Zero-range trimers of two identical ¹⁶¹Dy fermions and one ⁷Li atom

Two identical ¹⁶¹Dy fermions and one ⁷Li atom are at rest in the continuum, with orbital angular momentum L = 1. Units are such that ħ²/2m = 1/23 and 1. The ¹⁶¹Dy–⁷Li pairs alone have zero-range s-wave forces, which act only while the third particle's wave number q is below Λ = 1. The scattering length is a = −30, −200, −1000, ∞, 5000, 200 or 10. Enclose the trimers' energies E = −B.

Bounds and ranges are rounded outwards (lower ends down, upper ends up), with λ rounded up. Percentage excesses and successive ratios come from the printed bounds.

Counting levels. Below the dimer threshold, the number of levels under −B equals the number of eigenvalues above 1 of the Skorniakov–Ter-Martirosian kernel K(q, q′) on 0 < q < Λ (Birman–Schwinger). With k = ħ²/2m, a pair ij and its spectator l have kinetic energy κp² + νq², where κ = kᵢ + kⱼ and ν = kₗ + kᵢkⱼ/κ, and d(q) is the pair's inverse scattering amplitude. Passing a particle k from a pair κ to a pair κ′ contributes w/(π sin φ) times the Legendre function Q₁(z) = z artanh(1/z) − 1, where sin φ = k/√(κκ′) and w counts the exchanges; the signs from Fermi statistics and from odd L cancel:
¹⁶¹Dy–⁷Li has κ = 24/23 and ν ≈ 0.08514, so d(q) = √(0.08160q² + (23/24)B) − 1/a;
w = 1 and sin φ ≈ 0.9583 give K ≈ 0.3321 Q₁[((24/23)q² + (24/23)q′² + B)/(2qq′)]/√(d(q) d(q′)).
These decimals are rounded, and everything is calculated from the unrounded κ, ν and sin φ.

Scale invariance. At B = 1/a = 0 and without the cut-off, K multiplies q^(is − 1/2) by 2[s cosh(φs) − cot φ sinh(φs)]/[(1 + s²) sin 2φ sinh(πs/2)]. At s = 0 and φ ≈ 1.2811 this becomes 4(1 − φ cot φ)/(π sin 2φ), which is at most λ = 1.438. It falls to 1 at s₀ ∈ [1.30803, 1.30804], so when every a is infinite there is an Efimov tower, with energy ratios tending to exp(2π/s₀) ≈ 121.9. Since Q₁ is positive and falls as B grows, Schur's test rules out levels below −B if d(q) ≥ λq√(ν/κ) for all q < Λ. Take a = ∞. The worst q is Λ, so B ≤ κ(λΛ√(ν/κ) + 1/a)² − νΛ² ≤ 0.0910.

Sharper tests. A trace of K² or K⁴ below 1 also excludes levels. For two-sided bounds, K is interpolated at n Gauss points on each of about 14 panels (more at shallower depths). Analyticity bounds the error in the Hilbert–Schmidt norm by a δ ∝ 3⁻ⁿ, and no eigenvalue moves by more. For the lowest level:
test | B ≥ | B ≤ | its excess over the best lower bound | time
Schur's test | – | 0.0910 | 5348% | <0.01 s
tr K² < 1 | – | 0.00431 | 158% | 0.1 s
tr K⁴ < 1 | – | 0.00201 | 20% | 0.1 s
n = 7, δ ≈ 0.80 | – | – | skipped, as δ is large | 0.04 s
n = 10, δ ≈ 0.030 | 0.0011 | 0.0023 | 38% | 0.2 s
n = 14, δ ≈ 0.00037 | 0.001663 | 0.001678 | 0.45% | 0.2 s
n = 19, δ ≈ 1.5×10⁻⁶ | 0.00167046 | 0.00167053 | 0.0042% | 0.4 s
At that level K's largest eigenvalues in size are about 1.000, 0.547, 0.301, 0.173 and 0.102; all but the 1 are slack in the traces. As the depth below threshold shrinks, the three highest eigenvalues rise (uncertified; the trace runs over all, unrounded):
depth | first | second | third | tr K²
0.2 | 0.1386 | 0.0201 | 0.00363 | 0.01964
0.02 | 0.5885 | 0.2076 | 0.0822 | 0.3977
0.002 | 0.9786 | 0.5238 | 0.2834 | 1.352
0.0002 | 1.179 | 0.7900 | 0.5082 | 2.471
2×10⁻⁵ | 1.278 | 0.9753 | 0.7028 | 3.611
2×10⁻⁷ | 1.362 | 1.183 | 0.9747 | 5.895
2×10⁻⁹ | 1.395 | 1.282 | 1.132 | 8.179

The spectrum, with n = 19 (14 for the last column) and up to five levels. Depths are measured from the threshold.
a | threshold B | depths of the levels | any other is shallower than
−30 | 0 | none found | 9×10⁻¹³
−200 | 0 | [0.001063, 0.001064] | 9×10⁻¹³
−1000 | 0 | [0.001543, 0.001544]; [2.947×10⁻⁶, 2.949×10⁻⁶] | 9×10⁻¹³
∞ | 0 | [0.0016704, 0.0016706]; [1.3534×10⁻⁵, 1.3537×10⁻⁵]; [1.1097×10⁻⁷, 1.1101×10⁻⁷]; [9.1000×10⁻¹⁰, 9.1042×10⁻¹⁰]; [7.4618×10⁻¹², 7.4672×10⁻¹²] | –
5000 | 4.174×10⁻⁸ | [0.001696, 0.001697]; [1.603×10⁻⁵, 1.604×10⁻⁵]; [3.554×10⁻⁷, 3.556×10⁻⁷]; [2.732×10⁻⁸, 2.733×10⁻⁸]; [7.349×10⁻¹⁰, 7.355×10⁻¹⁰] | –
200 | 2.609×10⁻⁵ | [0.002314, 0.002316]; [8.347×10⁻⁵, 8.349×10⁻⁵]; [7.103×10⁻⁶, 7.105×10⁻⁶] | 3×10⁻⁹
10 | 0.01043 | [0.01354, 0.01355]; [0.0008054, 0.0008056] | 1×10⁻⁶
At a = ∞ successive ratios lie in [123.3, 123.5], [121.9, 122.0], [121.8, 122.0] and [121.8, 122.1], against the limit of about 121.9. At a = −200 and −1000 the trimer is Borromean, as no pair binds.